Three-photon Rabi model with a Kerr term: can a converged truncation be trusted?

A doublet (σz = ±1, σ₊ = σ₋† = |↑⟩⟨↓|) couples to an untruncated oscillator a. In units of a's quantum,
H = a†a + σz + 0.0096a†²a² + 0.08(a³ + a†³)(σ₊ + σ₋).
Among the states that H connects to |1,↓⟩ (one quantum), the lowest level seems to settle when a few are kept. Is that plateau the sector's ground energy?

Bounds are rounded outwards (lower ones down, upper ones up). Gaps and percentages come from the printed numbers, and the percentage for the plateau is rounded up.

a³σ₊ annihilates |1,↓⟩, and a†³σ₊ and a†³σ₋ alternately generate |1,↓⟩, |4,↑⟩, |7,↓⟩, |10,↑⟩, |13,↓⟩, …. In this chain d(n) = ⟨n|H|n⟩ and β(n) = ⟨n−1|H|n⟩², counting sites from 0.
|6j+1,↓⟩: d(2j) = (6j+1) − 1 + 0.0096(6j+1)(6j) = 0.3456j² + 6.0576j, β(2j) = 0.0064(6j+1)(6j)(6j−1).
|6j+4,↑⟩: d(2j+1) = (6j+4) + 1 + 0.0096(6j+4)(6j+3) = 0.3456j² + 6.4032j + 5.1152, β(2j+1) = 0.0064(6j+4)(6j+3)(6j+2).
Thus d = 0, 5.1152, 6.4032, 11.864, 13.4976, 19.304, 21.2832, 27.4352, … and β = 0, 0.1536, 1.344, 4.608, 10.9824, 21.504, 37.2096, 59.136, ….

Cut after sites 1, 2, 3, 4, 6 and 8, the chain gives the upper bounds −0.02985391, −0.03110930, −0.03119329, −0.03119989, −0.03120060 and −0.03120061.

Further along, a flat wave of alternating sign has about this energy:
n | (d(n) + d(n+1))/2 | β(n+1) | β(n+2) | mean d minus both √β
2 | 9.1336 | 4.608 | 10.9824 | 3.67
4 | 16.4008 | 21.504 | 37.2096 | 5.66
10 | 42.3496 | 229.7856 | 298.368 | 9.92
20 | 99.4216 | 1599.8976 | 1839.552 | 16.5
40 | 265.4056 | 11908.7616 | 12801.6 | 43.1
100 | 1178.0776 | 178034.0736 | 183374.784 | 328
200 | 4081.5976 | 1403235.9936 | 1424284.224 | 1704
400 | 15072.6376 | 11142343.8336 | 11225911.104 | 8384

For any weight q > 0, a link can lower the energy by at most qψ(n)² + (β/q)ψ(n−1)², by a completed square. So H ≥ diag R, with R(n) = d(n) − q(n) − β(n+1)/q(n+1) and q(0) = 0. The weights q(2j) = 0.008(6j+1)(6j) and q(2j+1) = 0.008(6j+4)(6j+3) give
R(2j) = 0.3456j² + 6.0576j − 0.008(6j+1)(6j) − 0.8(6j+2) = 0.0576j² + 1.2096j − 1.6,
R(2j+1) = 0.3456j² + 6.4032j + 5.1152 − 0.008(6j+4)(6j+3) − 0.8(6j+5) = 0.0576j² + 1.2672j + 1.0192.
So the lowest energy is E ≥ R(0) = −1.6.

Now keep up to 8 sites exact. Beyond site 7, R(n) ≥ R(8) = 4.16 ≥ x = −0.03122, so there the pivots of H − x, eliminated inwards by p(n) = d(n) − x − β(n+1)/p(n+1), are at least q(n). From q(8) = 4.8, rounding down:
p(7): 27.46642 − 88.32/4.8 → 9.06642
p(6): 21.31442 − 59.136/9.06642 → 14.79188
p(5): 19.33522 − 37.2096/14.79188 → 16.81967
p(4): 13.52882 − 21.504/16.81967 → 12.25031
p(3): 11.89522 − 10.9824/12.25031 → 10.99872
p(2): 6.43442 − 4.608/10.99872 → 6.01546
p(1): 5.14642 − 1.344/6.01546 → 4.92299
p(0): 0.03122 − 0.1536/4.92299 → 0.00001
All are positive, so E ≥ −0.03122. Each row below is a separate certificate, whose pivots keep more digits than the worked ones. With S = d(0) − E ≈ 0.0312:
last site kept | lower (pivots) | upper (chain cut there) | gap/S | time
1 | −0.34 (tail) | −0.02 | 10 | 5 ms
2 | −0.28 | −0.03 | 8.0 | 5 ms
3 | −0.03151 | −0.03119 | 0.010 | 4 ms
4 | −0.031255 | −0.031199 | 0.0018 | 4 ms
6 | −0.03120096 | −0.03120060 | 1.2e-5 | 5 ms
7 | −0.031200642 | −0.031200614 | 9.0e-7 | 7 ms
(tail): set by the least R further out.

So the plateau is the lowest level, to within 0.0002% of S. The last trial state peaks on site 0, |1,↓⟩, with ⟨a†a⟩ ≈ 1.02 and ⟨σz⟩ ≈ −0.987 (uncertified). The first bound is short by 5028% of S.